Linear H₄³⁺ along a magnetic field of 2.4e8 T

Nuclei of charges 1, 1, 1 and 1 are fixed on the z axis at −1.2, −0.4, 0.4 and 1.2, at distances r₁, r₂, r₃ and r₄ from the electron. In atomic units the nonrelativistic electron has H = ½(p + A)² − 500 − 1/r₁ − 1/r₂ − 1/r₃ − 1/r₄, with A = 500(−y, x, 0), so B = 1000, and the lowest Landau level is at 0. In the 3D continuum, enclose E, the second level with L_z = −2.

Bounds, including those on constants and percentages, are rounded outwards (lower ones down, upper ones up), as are the least and greatest depths. Gaps and percentages come from the printed numbers.

The Landau level n costs 1000n. Let Vₙ(z) be the attraction's element between levels 0 and n. A unit charge at the origin has V₀ = √500·[(3 − 4ζ² + 4ζ⁴)g + 6ζ − 4ζ³]/8, with ζ = √500·|z| and g = √π exp(ζ²) erfc ζ. That peaks at (3/8)√(500π) ≤ 14.87, where (Vₙ/V₀)² = 1/12, 3/128 and 5/512 for n = 1, 2, 3, and falls as 1/|z| − 0.003/|z|³. On n ≥ 1, a computed matrix norm gives 1/r ≤ 0.53n√B, so the attraction uses at most 4·0.53/√1000 ≤ 0.068 of those levels' cost. Completing the square on them puts E between the second levels of the 1D wells V₀ (of all the nuclei) and
  W = V₀ + Y/0.932,  Y = Σ Vₙχₙ over all n ≥ 1.
Freezing z gives χₙ = Vₙ/(1000n), and Schur's test allows the smoothed χₙ = (1000n + ½p_z²)⁻¹Vₙ. The table's Y is summed from unrounded Vₙ.
z | axial attraction | V₀ | V₁ | V₂ | frozen Y | smoothed Y
0 | 6.67 | 6.57 | 0.0523 | 0.0012 | 2.7e-6 | 2.8e-6
0.4 | ∞ | 18.0 | 4.30 | 2.3 | 0.022 | 0.018
0.8 | 6.33 | 6.24 | 0.0516 | 0.0012 | 2.7e-6 | 2.8e-6
1.2 | ∞ | 17.1 | 4.29 | 2.3 | 0.022 | 0.018
1.22 | 52.3 | 16.3 | 3.63 | 1.7 | 0.015 | 0.014
1.24 | 27.2 | 14.6 | 2.56 | 1.0 | 0.0071 | 0.0072
1.28 | 14.6 | 11.3 | 1.15 | 0.29 | 0.0014 | 0.0016
1.36 | 8.25 | 7.65 | 0.290 | 0.033 | 8.5e-5 | 9.9e-5
1.6 | 4.19 | 4.14 | 0.0265 | 6.2e-4 | 7.0e-7 | 7.3e-7
2.8 | 1.60 | 1.60 | 6.26e-4 | 8.1e-7 | 3.9e-10 | 3.9e-10

The nodes of u″ = −q²u, q² = 2(depth + ε), count the levels below ε. Take ε = −10.04 with the frozen W's greatest depth in each step, and ε = −6.19 with V₀'s least. Start from u(0) = 0, by symmetry, and carry q and u′/u unrounded.
z | greatest | q | final u′/u | least | q | final u′/u
0 to 0.32 | 12.4 | 2.17 | 2.60 | 6.57 | 0.872 | 3.04
0.32 to 0.42 | 18 | 3.99 | 0.723 | 12.3 | 3.50 | 1.34
0.42 to 0.49 | 17.2 | 3.78 | −0.288 | 11.6 | 3.29 | 0.522
0.49 to 0.6 | 11.8 | 1.88 | −0.704 | 7.86 | 1.83 | 0.141
0.6 to 0.9 | 7.88 | 2.08i | 0.550 | 6.23 | 0.283 | 0.112
0.9 to 1.06 | 8.93 | 1.49i | 0.827 | 6.44 | 0.707 | 0.0315
1.06 to 1.14 | 13.1 | 2.47 | 0.310 | 8.91 | 2.33 | −0.408
1.14 to 1.22 | 17.2 | 3.78 | −0.850 | 13 | 3.69 | −1.58
1.22 to 1.29 | 16.3 | 3.54 | −1.86 | 10.6 | 2.97 | −2.49
1.29 to 1.41 | 10.8 | 1.23 | −2.63 | 6.38 | 0.616 | −3.62
Beyond 1.41 the depths 6.41 and 0 add a node if u′/u < −2.69 and −3.52. With 0 and 1 nodes in z > 0, −10.04 ≤ E ≤ −6.19.

With fine steps, and χ₁ to χ_N smoothed and used in the trial f(z)(|0⟩ + Σχₙ|n⟩):
N | lower | upper | gap/binding | seconds
0 | −8.0577 | −8.0543 | 0.042% | 0.9
1 | −8.05747 | −8.05647 | 0.012% | 1
3 | −8.05744 | −8.05674 | 0.0087% | 1
10 | −8.05744 | −8.05677 | 0.0083% | 0.9
40 | −8.05744 | −8.05678 | 0.0082% | 0.9
Relative gaps use the electron's binding energy at the best upper bound, 8.05678, or about 219 eV. The adiabatic approximation, which keeps V₀ alone, has its level between −8.05476 and −8.05433. So the fine steps account for a gap of at most 0.0054%, and that approximation misses between 0.025% and 0.039% of the binding.

The adiabatic state has ⟨V₀⟩ ≈ 9.67 and √⟨z²⟩ ≈ 0.974 (uncertified), and rms distance from the axis √(6/1000) ≈ 0.0775.

At spacing R the nuclei repel with (13/3)/R:
R | E from | to | total from | to
0.2 | −10.1160 | −10.1147 | 11.5506 | 11.5520
0.4 | −10.1078 | −10.1068 | 0.7255 | 0.7266
0.6 | −8.9972 | −8.9964 | −1.7750 | −1.7741
0.8 | −8.0575 | −8.0567 | −2.6409 | −2.6400
1.2 | −6.8902 | −6.8895 | −3.2791 | −3.2783
1.6 | −6.3269 | −6.3262 | −3.6186 | −3.6178
3.2 | −5.5909 | −5.5903 | −4.2368 | −4.2361
These points don't bracket a minimum. A lone H with L_z = −2 has its lowest level between −4.8053 and −4.8049, below every total here.